Ground-state bootstrap of a circuit of six Josephson junctions on three islands

Superconducting islands 1, 2 and 3 and the ground, 0, are joined by the junctions 1–0, 1–2, 1–3, 2–0, 2–3 (flux phase π) and 3–0. A junction of the default area, 1, has capacitance C and Josephson energy 6, in units of e²/2C. H = 4nᵀc⁻¹n + V, where c is the capacitance matrix in units of C, nⱼ = −i ∂/∂φⱼ counts Cooper pairs, with no cut-off, and
  V = −6 cos φ₁ − 6 cos φ₂ − 6 cos φ₃ − 6 cos(φ₁ − φ₃) − 6 cos(φ₁ − φ₂) + 6 cos(φ₂ − φ₃).
Bound the ground energy E₀ on both sides.

Bounds, including derived ones, are rounded outwards (lower ones down, upper ones up). Gaps and growth factors come from the printed numbers.

Here c = [3, −1, −1; −1, 3, −1; −1, −1, 3], so the charging energy is 2n₁² + 2n₁n₂ + 2n₁n₃ + 2n₂² + 2n₂n₃ + 2n₃². The ground state is invariant under (φ₁, φ₂, φ₃) → (−φ₁, −φ₂, −φ₃) and (φ₂, φ₃) → (φ₃, φ₂). For an angle θ, write i[H, θ] = 2κm with [θ, m] = i, and V′ = i[m, V]. The stationarity of m sin tθ is the recursion 2κt⟨m cos tθ m⟩ = ⟨V′ sin tθ⟩ − ½κt³⟨cos tθ⟩. For instance, at t = 1:
  θ = φ₁: κ = 2, m = n₁ + 0.5n₂ + 0.5n₃, V′ = 6 sin φ₁ + 3 sin φ₂ + 3 sin φ₃ + 3 sin(φ₁ − φ₃) + 3 sin(φ₁ − φ₂)
    ⟨m cos θ m⟩ = 0.75 − 0.25⟨cos φ₁⟩ + 0.375⟨cos φ₂⟩ + 0.375⟨cos φ₃⟩ − 0.75⟨cos 2φ₁⟩ − 0.375⟨cos(φ₁ + φ₂)⟩ − 0.375⟨cos(φ₁ + φ₃)⟩ + 0.375⟨cos(φ₁ − φ₃)⟩ + 0.375⟨cos(φ₁ − φ₂)⟩ − 0.375⟨cos(2φ₁ − φ₃)⟩ − 0.375⟨cos(2φ₁ − φ₂)⟩
  θ = φ₁ − φ₃: κ = 2, m = 0.5n₁ − 0.5n₃, V′ = 3 sin φ₁ − 3 sin φ₃ + 6 sin(φ₁ − φ₃) + 3 sin(φ₁ − φ₂) − 3 sin(φ₂ − φ₃)
    ⟨m cos θ m⟩ = 0.75 + 0.375⟨cos φ₁⟩ + 0.375⟨cos φ₃⟩ − 0.25⟨cos(φ₁ − φ₃)⟩ − 0.375⟨cos(φ₁ − φ₂)⟩ + 0.375⟨cos(φ₂ − φ₃)⟩ − 0.375⟨cos(2φ₁ − φ₃)⟩ − 0.375⟨cos(φ₁ − 2φ₃)⟩ − 0.75⟨cos(2φ₁ − 2φ₃)⟩ − 0.375⟨cos(2φ₁ − φ₂ − φ₃)⟩ + 0.375⟨cos(φ₁ + φ₂ − 2φ₃)⟩

For a real periodic F, H is the local energy ε = (H exp F)/exp F plus a positive form in the operators ∂ⱼ − ∂ⱼF. Take
  F = 0.9 cos φ₁ + 0.8 cos φ₂ + 0.8 cos φ₃ + 0.8 cos(φ₁ − φ₃) + 0.8 cos(φ₁ − φ₂) − 0.6 cos(φ₂ − φ₃)
  ∂₁F = −0.9 sin φ₁ − 0.8 sin(φ₁ − φ₃) − 0.8 sin(φ₁ − φ₂)
  ∂₂F = −0.8 sin φ₂ + 0.8 sin(φ₁ − φ₂) + 0.6 sin(φ₂ − φ₃)
  ∂₃F = −0.8 sin φ₃ + 0.8 sin(φ₁ − φ₃) − 0.6 sin(φ₂ − φ₃)
  ε = −3.73 − 5.48 cos φ₁ − 4.64 cos φ₂ − 4.64 cos φ₃ + 0.81 cos 2φ₁ + 0.72 cos(φ₁ + φ₂) + 0.72 cos(φ₁ + φ₃) − 4.64 cos(φ₁ − φ₃) − 4.64 cos(φ₁ − φ₂) + 0.64 cos 2φ₂ + 0.64 cos(φ₂ + φ₃) + 3.52 cos(φ₂ − φ₃) + 0.64 cos 2φ₃ + 0.72 cos(2φ₁ − φ₃) + 0.72 cos(2φ₁ − φ₂) + 0.64 cos(φ₁ − 2φ₃) + 0.64 cos(φ₁ − 2φ₂) − 0.48 cos(2φ₂ − φ₃) − 0.48 cos(φ₂ − 2φ₃) + 0.64 cos(2φ₁ − 2φ₃) + 0.64 cos(2φ₁ − φ₂ − φ₃) + 0.64 cos(2φ₁ − 2φ₂) − 0.48 cos(φ₁ + φ₂ − 2φ₃) − 0.48 cos(φ₁ − 2φ₂ + φ₃) + 0.36 cos(2φ₂ − 2φ₃)
A sum of squares proves ε ≥ −17.59, so E₀ ≥ −17.59.

At level L, an operator O combines products of up to L of V's exponentials, and of up to L − 1 with one nⱼ. Every state has ⟨O†O⟩ ≥ 0, and the ground state is stationary and has ⟨O†[H, O]⟩ ≥ 0 too. The least and greatest ⟨H⟩ that they allow bound E₀, by exactly checked semidefinite duals. The gap is from the lower bound to the best trial energy, relative to the zero-point energy, E₀ − min V ≈ 7.33.

L | operators | lower, from ⟨O†O⟩ alone | lower | upper | gap | seconds
1 | 16 | −17.38 | −17.24 | none | 0.077 | 0.1
2 | 94 | −16.703 | −16.6816 | −15.03 | 0.0011 | 7

Trial states give E₀ ≤ −15.30 (a product state) and E₀ ≤ −16.6736 (all |nⱼ| ≤ 9). With constraints left out at level 2:

restriction | lower | distance from the best trial energy grows by
no exponential multiplies an nⱼ | −16.78 | ×13
only multiples of one term's angle | −16.690 | ×2.1
no product of two exponentials | −16.724 | ×6.3
no new operator uses φ₁ − φ₃ or φ₁ − φ₂ | −16.692 | ×2.3
no new operator uses φ₂ or φ₃ | −16.692 | ×2.3

The constraints bound other means too. The last two columns are uncertified.

mean of | certified at level 2, with ⟨H⟩ ≤ the trial energy | an optimum of ⟨O†O⟩ ≥ 0 at level 1 | product state
cos φ₁ | [0.8507, 0.8522] | 0.85 | 0.87
cos(φ₁ − φ₂) | [0.7734, 0.7766] | 0.75 | 0.70
cos φ₂ | [0.7734, 0.7766] | 0.75 | 0.80
cos(φ₂ − φ₃) | [0.5744, 0.5814] | 0.46 | 0.64
n₁² | [1.1545, 1.1627] | 0.99 | 0.92
n₁n₂ | [−0.3818, −0.3763] | −0.31 | 0 within 10⁻⁴
n₃² | [0.621, 0.633] | 0.49 | 0.56

The mean of 6 cos(φ₂ − φ₃) is provably positive, so that term is frustrated. O = −0.8 sin φ₂ + 0.8 sin φ₃ − 0.8 sin(φ₁ − φ₃) + 0.8 sin(φ₁ − φ₂) − sin(φ₂ − φ₃) has zero mean, ⟨O[H, O]⟩ ≤ 7.938 and ⟨O²⟩ ≥ 3.852, so E₁ − E₀ ≤ 2.061 (diagonalization gives 1.870). With a flux phase of 0 on junction 2–3 instead, level 2 and a trial state put E₀ in [−25.9981, −25.9957], lower by at least 9.31.